Effective mass along ∇z from the ground state's density, in a body-centred orthorhombic lattice with space group I222

In the infinite continuum, H = −∇² + (∇²√ρ)/√ρ has ground state √ρ, where

ρ = 1 − 0.4 C₁ − 0.2 C₂ − 0.4 C₃
C₁ = cos x cos y
C₂ = cos x cos z
C₃ = sin 2x sin y sin z

The coordinates are the phases of the reciprocal basis vectors, in which ∇² = ∂x² + 1.5∂y² + 2∂z². For small k along ∇z the lowest band is φ|k|². Bound φ = m/m*, which is also a mean-field condensate's superfluid fraction at this density.

Bounds are rounded outwards (lower ones down, upper ones up). Percentages come from the printed numbers.

For periodic u, the state √ρ exp(iκ(z + u)) has energy κ²J, where J = ⟨ρ|∇(z + u)|²⟩ is a mean over the cell. The best u is exact to order κ², so φ = min J/2. Subdividing the cell proves 0.39 ≤ ρ ≤ 1.61, so φ ≥ 0.39. By Cauchy–Schwarz, any conserved current also gives a lower bound. A uniform one gives φ ≥ 1/⟨1/ρ⟩ ≥ 0.92, and straight streamlines (Leggett) the mean of each line's harmonic mean, φ ≥ 0.96. At fixed z, ρ averages to 1, so no u(z) improves on φ ≤ 1.

Any u has a residual r = ∇·ρ∇(z + u), and correcting it would lower J by exactly ⟨r (−∇·ρ∇)⁻¹ r⟩. Replacing ρ there by its extremes puts the minimum between J − R/0.39 and J − R/1.61, where R = ⟨r (−∇²)⁻¹ r⟩. These 15 waves are needed, with −∇²f = tf:

wave | t | mean square
f₁ = cos x sin z | 3 | 1/4
f₂ = sin 2x sin y cos z | 7.5 | 1/8
f₃ = sin x sin y | 2.5 | 1/4
f₄ = cos y sin z | 3.5 | 1/4
f₅ = cos 2x cos y sin z | 7.5 | 1/8
f₆ = sin 2z | 8 | 1/2
f₇ = sin x sin 2y cos z | 9 | 1/8
f₈ = sin 3x sin y | 10.5 | 1/4
f₉ = sin x sin y cos 2z | 10.5 | 1/8
f₁₀ = cos 2x sin 2z | 12 | 1/4
f₁₁ = cos 2y sin 2z | 14 | 1/4
f₁₂ = sin 3x sin 2y cos z | 17 | 1/8
f₁₃ = sin 3x sin y cos 2z | 18.5 | 1/8
f₁₄ = cos 4x sin 2z | 24 | 1/4
f₁₅ = cos 4x cos 2y sin 2z | 30 | 1/8

∇z·∇C₁ = 0, ∇z·∇C₂ = −2 f₁ and ∇z·∇C₃ = 2 f₂. So u = 0 has r = 0.4 f₁ − 0.8 f₂ and R = 0.4²×(1/4)/3 + 0.8²×(1/8)/7.5 ≈ 0.02400, giving 0.969 ≤ φ ≤ 0.993. Next vary u in f₁ and f₂.

−∇·(C₁∇f₁) = f₄ + 2 f₅
−∇·(C₂∇f₁) = f₆ + (3/2) f₁₀
−∇·(C₃∇f₁) = −(1/4) f₃ + (3/4) f₈ − (3/4) f₉ − (7/4) f₁₃
−∇·(C₁∇f₂) = (7/4) f₇ + (11/4) f₁₂
−∇·(C₂∇f₂) = (7/8) f₃ + (15/8) f₈ + (15/8) f₉ + (23/8) f₁₃
−∇·(C₃∇f₂) = (1/2) f₆ − (7/8) f₁₁ − (3/2) f₁₄ + (15/8) f₁₅

With coefficients c₁ and c₂, J = 2 − 0.2 c₁ + 0.2 c₂ + 0.75 c₁² + 0.9375 c₂². Near its minimum, u = 0.13 f₁ − 0.11 f₂ has J ≈ 1.97602 and
r = 0.01 f₁ + 0.025 f₂ − 0.03225 f₃ + 0.052 f₄ + 0.104 f₅ + 0.004 f₆ − 0.077 f₇ − 0.00225 f₈ − 0.08025 f₉ + 0.039 f₁₀ + 0.0385 f₁₁ − 0.121 f₁₂ − 0.15425 f₁₃ + 0.066 f₁₄ − 0.0825 f₁₅.
Then R ≈ 0.00106 (its largest parts being 18% from f₄, 17% from f₅ and 15% from f₁₃), so 0.9866 ≤ φ ≤ 0.9877. The best u has the symmetry of ∇z·∇ρ, and all such waves up to a cutoff give:

symmetrized waves in u | J/2 ≤ | φ ≥ | φ ≤ | width/(1 − φ) | time
5 with t ≤ 7.5 | 0.98775 | 0.98699 | 0.98757 | 4.6% | 0.9 ms
12 with t ≤ 10.5 | 0.98766 | 0.98710 | 0.98753 | 3.4% | 0.8 ms
29 with t ≤ 19.5 | 0.987468 | 0.987343 | 0.987438 | 0.75% | 1 ms
67 with t ≤ 35.5 | 0.9874175 | 0.9874098 | 0.9874157 | 0.047% | 10 ms
148 with t ≤ 62.5 | 0.98741421 | 0.98741374 | 0.98741410 | 0.0029% | 20 ms

So 1.01274632 ≤ m*/m ≤ 1.01274670. Second order in ρ − 1 gives 1 − 0.02400/2, which is provably too high, by about 4.7% of 1 − φ. Along ∇x, φ lies in [0.9686, 0.9687], so that direction is heavier. Along ∇y, φ lies in [0.9706, 0.9707], so that direction is heavier.

Changing the modulation gives:

ρ | second order | certified φ
1 − 0.2 C₁ − 0.1 C₂ − 0.2 C₃ | 0.9970 | [0.9969, 0.9970]
1 − 0.2 C₂ − 0.4 C₃ | 0.9880 | [0.9877, 0.9878]
1 − 0.4 C₁ − 0.4 C₃ | 0.9947 | [0.9945, 0.9946]
1 − 0.4 C₁ − 0.2 C₂ | 0.9933 | [0.9930, 0.9931]